Casimir inequalities for a spin-1 Heisenberg strip with four sites, one triangle and one pentagon per cell

Each cell n ∈ ℤ has spins aₙ, bₙ, cₙ and dₙ of length 1 (ħ = 1), and

H = Σₙ [aₙ·bₙ + bₙ·cₙ + aₙ·cₙ + 2 (bₙ·dₙ + dₙ·bₙ₊₁ + cₙ·aₙ₊₁)].

Bound the ground-state energy per cell, e, in exact rationals by adding angular momenta.

Bounds and percentage ranges are rounded outwards (lower ends down, upper ends up), but a fraction's decimal after ≈ is rounded to the nearest. The gap and percentages come from the printed bounds.

Averaged over n, let x = ⟨aₙ·bₙ + bₙ·cₙ⟩/2, y = ⟨aₙ·cₙ⟩, z = ⟨bₙ·dₙ + dₙ·bₙ₊₁⟩/2 and u = ⟨cₙ·aₙ₊₁⟩, so that e = 2x + y + 4z + 2u. A block here is two groups of spins, with one coupling inside each and one between them. The pairs in a group of total length A add up to [A(A + 1) − Σs(s + 1)]/2, and groups of lengths A ≥ B have a scalar product in [−B(A + 1), AB]. A block's lowest level, averaged over its images under the lattice's symmetries, is a linear inequality on the means, and a linear program combines these.

Single bonds give x ≥ −2, y ≥ −2, z ≥ −2 and u ≥ −2, so e ≥ −4 − 2 − 8 − 4 = −18.

Blocks of three spins:
- (a₁ + b₁ + c₁)² ≥ 0 puts its three pairs' sum at or above (0 − 3×2)/2, so 2x + y ≥ −3 (the last optimum had −6).
- d₁·(b₁ + b₂) ≥ −1×(2 + 1), so z ≥ −3/2 (was −2).
Then e = (2x + y) + 4z + 2u ≥ −3 − 6 − 4 = −13. An optimal point is x = −1, y = −1, z = −3/2, u = −2. Such blocks of four, five or six gain nothing in x, y, z and u alone.

Bring in the uncoupled p = ⟨bₙ·aₙ₊₁ + cₙ·bₙ₊₁⟩/2 and q = ⟨aₙ·aₙ₊₁ + cₙ·cₙ₊₁⟩/2, which must cancel in the end:
- With a₁ + b₁ + a₂ of length 0, 1, 2 or 3, 3 c₁·(a₁ + b₁ + a₂) + a₁·b₁ + a₁·a₂ + b₁·a₂ is at least 0 − 3 = −3, −6 − 2 = −8, −9 + 0 = −9 or −12 + 3 = −9, so 4x + 3y + 3u + p + q ≥ −9.
- c₁·(b₁ + a₂) ≥ −1×(2 + 1), so x + u ≥ −3.
- With a₁ + b₁ of length 0, 1 or 2, −a₂·(a₁ + b₁) + a₁·b₁ is at least 0 − 2 = −2, −1 − 1 = −2 or −2 + 1 = −1, so x − p − q ≥ −2.
Then e = (1/3)(4x + 3y + 3u + p + q) + (1/3)(x + u) + (1/3)(x − p − q) + 4z + (2/3)u ≥ −3 − 1 − 2/3 − 6 − 4/3 = −12. An optimal point is x = −1, y = 0, z = −3/2, u = −2, p = 1, q = 0.

Bring in the uncoupled r = ⟨bₙ·bₙ₊₁⟩, which must cancel in the end:
- With c₁ + a₂ of length 0, 1 or 2, b₁·(c₁ + a₂) + 2 c₁·a₂ is at least 0 − 4 = −4, −2 − 2 = −4 or −3 + 2 = −1, so x + 2u + p ≥ −4.
- With a₁ + b₁ of length 0, 1 or 2, −2 a₂·(a₁ + b₁) + a₁·b₁ is at least 0 − 2 = −2, −2 − 1 = −3 or −4 + 1 = −3, so x − 2p − 2q ≥ −3.
- With b₁ + c₁ of length 0, 1 or 2, −2 b₂·(b₁ + c₁) + b₁·c₁ is at least 0 − 2 = −2, −2 − 1 = −3 or −4 + 1 = −3, so x − 2p − 2r ≥ −3.
- With b₁ + b₂ of length 0, 1 or 2, 2 d₁·(b₁ + b₂) + b₁·b₂ is at least 0 − 2 = −2, −4 − 1 = −5 or −6 + 1 = −5, so 4z + r ≥ −5.
Then e = (1/3)(4x + 3y + 3u + p + q) + (1/3)(x + 2u + p) + (1/6)(x − 2p − 2q) + (1/6)(x − 2p − 2r) + (8/3)z + (1/3)(4z + r) + (1/3)u ≥ −3 − 4/3 − 1/2 − 1/2 − 4 − 5/3 − 2/3 = −35/3 ≈ −11.6667. An optimal point is x = −1/3, y = −1, z = −3/2, u = −2, p = 1/3, q = 1, r = 1.

All two-group blocks of up to six among seven consecutive spins (ordered a₁, b₁, c₁, d₁, a₂, …), with 15 unknowns, stay at −35/3. The uncoupled p, q and r were picked with hindsight, by trying subsets of the means in this program's certificate.

From above, take products of blocks in which two groups at full length are coupled to their least total spin. The projection theorem gives the moments, and a bond between blocks has their product. Periods of 1 and 2 cells were searched.
- Single spins, repeated every cell: point a₁, d₁ up and b₁, c₁ down. Then x = (−1 + 1)/2 = 0, y = −1, z = −1 and u = −1, so e ≤ −7.
- Pairs, repeated every cell: couple c₁ with a₂ to a singlet, so that ⟨c₁·a₂⟩ = −2; point b₁ up and d₁ down. Then x = 0, y = 0, z = −1 and u = −2, so e ≤ −8.
- Up to five spins, repeated every two cells: couple c₁ with a₂ to a singlet, so that ⟨c₁·a₂⟩ = −2; likewise c₂ with a₃; couple d₁ + d₂ (spin 2) with b₂ to total spin 1, pointing down, so that, for example, ⟨d₁·b₂⟩ = −3/2, ⟨dᶻ₁⟩ = −3/4 and ⟨bᶻ₂⟩ = 1/2; point b₁ up. Then x = 0, y = 0, z = (−2×3/4 − 2×3/2)/4 = −9/8 and u = −2, so e ≤ −17/2 = −8.5.

Numerically, weighted clusters of 8 spins certify e ≥ −10.765 (0.2 s for the best cluster tried), and a matrix-product state of bond dimension 32 certifies e ≤ −10.187 (1 s). The gap between the rational bounds −35/3 and −17/2 is 3.17, about 31% of |e| ≈ 10.187. By the numerical bounds, the rational lower bound's own error is 28 to 47% of that gap.

The matrix-product state has x = −0.2270, y = −0.6655, z = −1.3659, u = −1.8020, p = 0.1922, q = 0.5354 and r = 0.6815 (uncertified). Its excess over −35/3, which includes its own error, is the sum of each inequality's slack times its multiplier:

inequality | slack | multiplier | product
4x + 3y + 3u + p + q ≥ −9 | 1.4171 | 1/3 | 0.4724
x + 2u + p ≥ −4 | 0.3612 | 1/3 | 0.1204
x − 2p − 2q ≥ −3 | 1.3178 | 1/6 | 0.2196
x − 2p − 2r ≥ −3 | 1.0256 | 1/6 | 0.1709
z ≥ −3/2 | 0.1341 | 8/3 | 0.3576
4z + r ≥ −5 | 0.2179 | 1/3 | 0.0726
u ≥ −2 | 0.1980 | 1/3 | 0.0660

These products, from the rounded means, add up to 1.4795.